First hole band in a continuum model of twisted bilayer WSe₂ at 2.5°

Take a moiré period of 7.6 nm and a mass of 0.43 mₑ, rounded so that a wave p = (h, j), in reciprocal vectors 60° apart, costs 81|p|² = 81(h² + hj + j²) meV. Summing over g = (1, 0), (−1, 1), (0, −1), and with illustrative couplings, one valley's holes see −16 Σ cos(g·r + 75°) in layer 1 and −16 Σ cos(g·r − 75°) in layer 2. Tunnelling out of layer 2 multiplies by −9 Σ exp(iq·r), over q = (−1/3, −1/3), (2/3, −1/3), (−1/3, 2/3). Bloch vector k has p = k + G + K in layer 1 and k + G − K in layer 2, with K = (1/3, 1/3). G is any reciprocal vector. With bands E₁(k) ≤ E₂(k) ≤ …, bound the first one's width W and the gap Δ = min E₂ − max E₁, and test whether the band is topological.

Bounds not marked as approximate are rounded outwards (lower ones down, upper ones up), scaled squared distances up and margins down. Percentages and bounds on W and Δ come from the printed numbers.

The potential is at least −34 and the tunnelling at most 27 in norm, so H ≥ 81|p|² − 61. Using that on the waves beyond a cutoff, in the Schur complement, gives a lower matrix to set against Ritz's. At Γ and ±K, combine each wave with its turns by 120°, which takes (1, 0) to (−1, 1), and by 240°, weighted by 1, ωᵐ and ω²ᵐ, with ω = exp(2πi/3). H conserves this rotation index m, and the waves with |p|² ≤ 1/3 give these small matrices:

k | m | layer: diagonal entry | size of coupling | lowest level ≤ | with more waves
Γ | 0 | 1: 27 − 16 cos 75° ≈ 22.86; 2: 27 − 16 cos 75° ≈ 22.86 | 18 | 4.9 | [2.6, 2.7]
Γ | 1 | 1: 27 − 16 cos 195° ≈ 42.45; 2: 27 − 16 cos 195° ≈ 42.45 | 9 | 33.5 | [25.6, 25.7]
Γ | 2 | 1: 27 − 16 cos 315° ≈ 15.69; 2: 27 − 16 cos 315° ≈ 15.69 | 9 | 6.7 | [5.9, 6.0]
K | 0 | 1: 27 − 16 cos 75° ≈ 22.859; 2: 0 | 9√3 | −7.9 | [−11.8, −11.7]
K | 1 | 1: 27 − 16 cos 315° ≈ 15.69 | – | 15.7 | [11.6, 11.7]
K | 2 | 1: 27 − 16 cos 195° ≈ 42.45 | – | 42.5 | [33.5, 33.6]

Inversion with the layers swapped gives −K the levels of K, with the same m. In the whole zone |k| ≤ 1/√3, and one lower matrix serves for all levels below 13 if the omitted waves lie higher:

waves | omitted waves at least | upper − lower for E₁ and E₂ at the corners
24 | 81(√(13/3) − 1/√3)² − 61 ≈ 122 | up to about 0.42
42 | 81(√(19/3) − 1/√3)² − 61 ≈ 244 | up to about 0.0055

The symmetry k → −k, the rotations and a mirror with complex conjugation leave 1/12 of the zone, a triangle with corners Γ = (0, 0), M = (1/2, 0) and K = (1/3, 1/3). Cut it into cells, and let μ ≤ E₁ be the lower matrix's least eigenvalue. For any point c, μ − 81|k − c|² is concave in k, so its least value at the corners bounds the whole cell. With rounded entries, four triangles give E₁ ≥ −12.2:

corners | μ there | c | 81 × squared distance to c | least difference
Γ, M, (1/6, 1/6) | 2.6, −10.0, −7.5 | (0.4, 0.02) | 13.7, 0.7, 3.4 | −11.1
(1/6, 1/6), (1/3, 1/12), K | −7.5, −9.3, −11.8 | (0.33, 0.27) | 4.4, 2.8, 0.4 | −12.2
(1/3, 1/12), (5/12, 1/6), K | −9.3, −11.0, −11.8 | (0.33, 0.27) | 2.8, 0.8, 0.4 | −12.2
(1/3, 1/12), M, (5/12, 1/6) | −9.3, −10.0, −11.0 | (0.43, 0.13) | 1.3, 1.1, 0.1 | −11.1

From above, freeze each cell's lowest state at its centre. Its energy is convex in k, so the corners prove E₁ ≤ 4.8:

corners | frozen state's energy there
Γ, (1/4, 0), (1/12, 1/12) | 4.8, −5.1, −1.8
(1/12, 1/12), (1/4, 0), (1/6, 1/6) | −1.9, −5.0, −6.8
(1/6, 1/6), M, K | −6.6, −7.6, −10.4
(1/4, 0), M, (1/6, 1/6) | −5.6, −9.0, −5.9

E₂ is bounded from below like E₁, after adding to the lower matrix a large multiple of the projector on the centre's lowest state, which has rank one. Conversely, E₁ ≤ −11.705 at K, E₁ ≥ 2.634 at Γ and E₂ ≤ 5.958 at Γ, so Δ ≤ 3.324 and W ≥ 14.339. The slack is the distance to that, as a share of it. Now bisect the worst cell repeatedly, each half keeping its parent's bound if that is better. Here the corner values and distances aren't rounded.

triangles, at most | min E₁ ≥ | max E₁ ≤ | min E₂ ≥ | W ≤ | slack | time
4 | −12.1 | 4.8 | 4.6 | 16.9 | 18% | 84 ms
16 | −11.711 | 2.638 | 5.829 | 14.349 | 0.070% | 0.4 s
64 | −11.711 | 2.638 | 5.957 | 14.349 | 0.070% | 0.9 s

So 14.339 ≤ W ≤ 14.349 and 3.319 ≤ Δ ≤ 3.324 meV. The band is isolated, with Δ/W ≥ 0.23, and has m = 0, 0 and 0 at Γ, K and −K. Up to sign, their sum is the Chern number modulo 3, so that is a multiple of 3, perhaps zero.

As the bias (half of which is added to layer 1, and half taken from the last layer) varies from its 0 meV, these are the lowest state's m and the least margin by which it lies below the next:

bias | Γ | K | −K
0 | 0, by 3.2 | 0, by 23 | 0, by 23
5 | 0, by 3.0 | 0, by 27 | 0, by 19
15 | 0, by 1.4 | 0, by 35 | 0, by 12
40 | 2, by 2.2 | 0, by 57 | 0, by 1.6
80 | 2, by 4.9 | 0, by 66 | 1, by 3.8

So bands 1 and 2 touch at Γ between 15 and 40, and at −K between 40 and 80.